Casimir inequalities for the spin-(½, 2, ½) Heisenberg branched chain

Each cell n ∈ ℤ has spins aₙ, bₙ and cₙ of lengths ½, 2 and ½ (ħ = 1), and

H = Σₙ [2 (aₙ·cₙ + cₙ·aₙ₊₁) + 3 aₙ·bₙ].

Bound the ground-state energy per cell, e, in exact rationals by adding angular momenta.

Bounds and percentage ranges are rounded outwards (lower ends down, upper ends up), but a fraction's decimal after ≈ is rounded to the nearest. The gap and percentages come from the printed bounds.

Averaged over n, let x = ⟨aₙ·cₙ + cₙ·aₙ₊₁⟩/2 and y = ⟨aₙ·bₙ⟩, so that e = 4x + 3y. A block here is two groups of spins, with one coupling inside each and one between them. The pairs in a group of total length A add up to [A(A + 1) − Σs(s + 1)]/2, and groups of lengths A ≥ B have a scalar product in [−B(A + 1), AB]. A block's lowest level, averaged over its images under the lattice's symmetries, is a linear inequality on the means, and a linear program combines these.

Single bonds give x ≥ −3/4 and y ≥ −3/2, so e ≥ −3 − 9/2 = −15/2 = −7.5.

Blocks of three spins:
- c₁·(a₁ + a₂) ≥ −½×(1 + 1), so x ≥ −1/2 (the last optimum had −3/4).
- a₁·(b₁ + c₁) ≥ −½×(5/2 + 1), so x + y ≥ −7/4 (was −9/4).
Then e = x + 3(x + y) ≥ −1/2 − 21/4 = −23/4 = −5.75. An optimal point is x = −1/2, y = −5/4.

Blocks of four spins:
- a₂·(c₁ + b₂ + c₂) ≥ −½×(3 + 1), so 2x + y ≥ −2 (was −9/4).
Then e = 2(x + y) + (2x + y) ≥ −7/2 − 2 = −11/2 = −5.5. An optimal point is x = −1/4, y = −3/2. Such blocks of five or six gain nothing in x and y alone.

All two-group blocks of up to six among seven consecutive spins (ordered a₁, b₁, c₁, a₂, …), with 13 unknowns, stay at −11/2.

From above, take products of blocks in which two groups at full length are coupled to their least total spin. The projection theorem gives the moments, and a bond between blocks has their product. Periods of 1, 2 and 3 cells were searched.
- Single spins, repeated every cell: point a₁ up and b₁, c₁ down. Then x = −1/4 and y = −1, so e ≤ −4.
- Pairs, repeated every cell: couple b₁ with a₁ to total spin 3/2, pointing up, so that ⟨a₁·b₁⟩ = −3/2, ⟨bᶻ₁⟩ = 9/5 and ⟨aᶻ₁⟩ = −3/10; point c₁ up. Then x = −3/20 and y = −3/2, so e ≤ −51/10 = −5.1.
- Up to five spins, repeated every cell: couple b₁ + c₁ (spin 5/2) with a₁ to total spin 2, pointing up, so that ⟨a₁·b₁⟩ = −7/5, ⟨a₁·c₁⟩ = −7/20, ⟨bᶻ₁⟩ = 28/15, ⟨cᶻ₁⟩ = 7/15 and ⟨aᶻ₁⟩ = −1/3. Then x = (−7/45 − 7/20)/2 = −91/360 and y = −7/5, so e ≤ −469/90 ≈ −5.2111.

Numerically, locally translation-invariant density matrices on 8 spins certify e ≥ −5.36349 (0.4 s for the best cluster tried), and a matrix-product state of bond dimension 16 certifies e ≤ −5.36338 (0.8 s). The gap between the rational bounds −11/2 and −469/90 is 0.289, about 5.4% of |e| ≈ 5.36338. By the numerical bounds, the rational lower bound's own error is 47 to 48% of that gap.

The matrix-product state has x = −0.2716 and y = −1.4257 (uncertified). Its excess over −11/2 is the sum of each inequality's slack times its multiplier:

inequality | slack | multiplier | product
x + y ≥ −7/4 | 0.0527 | 2 | 0.1054
2x + y ≥ −2 | 0.0311 | 1 | 0.0311

These products, from the rounded means, add up to 0.1365.

With coupling J on the y bonds, e = 4x + Jy. The inequalities above give:

J | optimal x, y | e ≥
0 to 2 | −1/2, −1 | −2 − J
2 to 8 | −1/4, −3/2 | −1 − (3/2)J